Free energy of the Ising antiferromagnet in a field on the kagome lattice with second neighbours

The infinite kagome lattice with second neighbours has sites A, B and C in each cell (x,y). The bonds are A–B, A–B(−1,0), A–B(0,−1), A–B(−1,1), A–C, A–C(−1,0), A–C(0,−1), A–C(1,−1), B–C, B–C(1,0), B–C(0,−1), B–C(1,−1) and their translates, where a bare letter means cell 0. Each site has a spin + or −, and δᵢⱼ is 1 for equal spins and 0 otherwise, while uᵢ is 1 for + and 0 for −. The Boltzmann weight has a factor (4/5)^δᵢⱼ for each bond and (5/2)^uᵢ for each site. Up to a shift of the energy's zero, that is H = −ΣJσᵢσⱼ − hΣσᵢ with βJ = −0.112 and βh = 0.458. Z sums these weights on a box of N sites with free boundaries. Bound p = lim (ln Z)/N, which is −βf per site.

Bounds are rounded outwards (lower ones down, upper ones up). Gaps and percentages come from the printed numbers.

Give the states +, − independent probabilities (5/8, 3/8) on every site. By Gibbs–Bogoliubov, p is at least any state's entropy plus its mean log weight, here 0.66156 + (17/8) ln(4/5) + (5/8) ln(5/2), so p ≥ 0.7600.

Order the sites by y, then x, then letter, and write the weight as a product of one factor W per site, which depends on that site and on a few earlier ones, its shield. Summing over the last site turns its W into a number R(shield), and so on backwards, so each site multiplies Z by between min R and max R. Moving a positive factor from some sites in one W to their translates in another leaves p unchanged, and can make R more even. Each site is numbered 0, and its shield 1, 2, … is the first k of its list, but always includes those before the semicolon, with which it interacts.
A: C(−1,0), B(−1,0), C(1,−1), C(0,−1), B(0,−1); A(1,−1), C(2,−1), B(1,−1), C(−2,0), A(2,−1)
B: A, C(1,−1), A(1,−1), C(0,−1); C(2,−1), B(−1,0), B(1,−1), C(−1,0), A(2,−1), C(3,−1)
C: B, A, B(−1,0); C(−1,0), C(2,−1), C(1,−1), B(1,−1), C(−2,0), A(2,−1), A(−1,0)

With nothing moved, only the sites that interact with site 0 matter.
A: W = (4/5)^(δ₀₁ + δ₀₂ + δ₀₃ + δ₀₄ + δ₀₅) · (5/2)^u₀. The 32 sums run from R(+++++) = 0.819 + 1 = 1.819 to R(−−−−−) = 2.500 + 0.328 = 2.828.
B: W = (4/5)^(δ₀₁ + δ₀₂ + δ₀₃ + δ₀₄) · (5/2)^u₀, so R(++++) = 1.024 + 1 = 2.024, R(+++−) = R(++−+) = R(+−++) = R(−+++) = 1.280 + 0.800 = 2.080, R(+−−−) = R(−+−−) = R(−−+−) = R(−−−+) = 2.000 + 0.512 = 2.512, R(−−−−) = 2.500 + 0.410 = 2.910, and otherwise R = 2.240.
C: W = (4/5)^(δ₀₁ + δ₀₂ + δ₀₃) · (5/2)^u₀, so R(+++) = 32/25 + 1 = 57/25, R(++−) = R(+−+) = R(−++) = 8/5 + 4/5 = 12/5, R(+−−) = R(−+−) = R(−−+) = 2 + 16/25 = 66/25, R(−−−) = 5/2 + 64/125 = 753/250.
Hence, rounding outwards, 1.819 × 2.024 × 57/25 ≤ e^(3p) ≤ 2.828 × 2.910 × 753/250, and 0.709 ≤ p ≤ 1.071.

At k = 3, move factors from 2 of A to 0 of B; 5 of A to 0 of B; 1 of A to 0 of C; 3 of A to 0 of C; 4 of B to 0 of C; 1 of C to 0 of B and 3 of C to 0 of B.
A: W = (4/5)^(δ₀₁ + δ₀₂ + δ₀₃ + δ₀₄ + δ₀₅) · (5/2)^u₀ · (9/8)^(u₁ + u₂ + u₃ + u₅). The 32 sums run from R(+−−+−) = 1.800 + 0.576 = 2.376 to R(+++−+) = 1.6403 + 1.2814 ≈ 2.922.
B: W = (4/5)^(δ₀₁ + δ₀₂ + δ₀₃ + δ₀₄) · (5/2)^u₀ · (8/9)^(2u₀ − u₄) · (11/12)^(2u₀), so R(++++) = 1.890, R(+++−) = 0.850 + 0.800 = 1.650, R(++−+) = R(+−++) = R(−+++) = 1.856, R(++−−) = R(+−+−) = R(−++−) = 1.702, R(+−−+) = R(−+−+) = R(−−++) = 1.915, R(+−−−) = R(−+−−) = R(−−+−) = 1.840, R(−−−+) = 1.494 + 0.576 = 2.070, R(−−−−) = 2.069.
C: W = (4/5)^(δ₀₁ + δ₀₂ + δ₀₃) · (5/2)^u₀ · (8/9)^(3u₀) · (12/11)^(u₁ + u₃), so R(+++) = 1.070 + 1.190 = 2.260, R(++−) = R(−++) = 1.226 + 0.873 = 2.099, R(+−+) = 1.337 + 0.952 = 2.289, R(+−−) = R(−−+) = 1.5324 + 0.6982 ≈ 2.231, R(−+−) = 1.405 + 0.640 = 2.045, R(−−−) = 1.756 + 0.512 = 2.268.
Hence, rounding outwards, 2.376 × 1.649 × 2.044 ≤ e^(3p) ≤ 2.922 × 2.070 × 2.290, and 0.693 ≤ p ≤ 0.877.

Next, arbitrary moved factors are optimized for each side separately, the lower one by a local search. The upper bound is then the Markov entropy decomposition, which replaces the entropy per site by that of a site given its shield. Gaps are relative to Δ = p − 0.7050, the gain over uniformly random states, which is 0.0743 at the midpoint of the best bounds.
k | shield states | p ≥ | p ≤ | gap/Δ | time
3 | 56 | 0.766 | 0.798 | 43% | 0.2 s
4 | 64 | 0.769 | 0.791 | 30% | 0.2 s
5 | 96 | 0.770 | 0.791 | 28% | 0.2 s
6 | 192 | 0.7745 | 0.7834 | 12% | 0.3 s
7 | 384 | 0.7775 | 0.7808 | 4.4% | 0.6 s
8 | 768 | 0.7782 | 0.7801 | 2.6% | 1 s
9 | 1,536 | 0.77878 | 0.77975 | 1.3% | 4 s
10 | 3,072 | 0.77893 | 0.77963 | 0.94% | 12 s

Adding C(2,−1) for A, B(1,−1) for B and B(1,−1) for C at k = 7 divides the gap by 2.7, while adding C(2,−1) for B and C(2,−1) for C at k = 5 removes 4.5% of it. The Bethe approximation, 0.7822, lies 3.5% of Δ above the best upper bound. At k = 7, the upper bound is 1.071 with nothing moved, 0.8476 with one-site factors, 0.7815 with pairs and 0.7808 with triples, as with all factors.

The local distribution that attains the k = 10 upper bound has, uncertified, ⟨δᵢⱼ⟩ = 0.485 and ⟨uᵢ⟩ = 0.615, against 0.531 and 0.625 in the product state. With the weight (5/2)^(uᵢ) changed to w^(uᵢ), the bounds on p are these.
w | product state ≥ | k = 7 ≥ | k = 7 ≤
4/3 | 0.395 | 0.4152 | 0.4189
5/3 | 0.519 | 0.5381 | 0.5417
2 | 0.625 | 0.6432 | 0.6467
5/2 | 0.760 | 0.7775 | 0.7808
3 | 0.875 | 0.8918 | 0.8949
4 | 1.065 | 1.0804 | 1.0831
6 | 1.350 | 1.3632 | 1.3651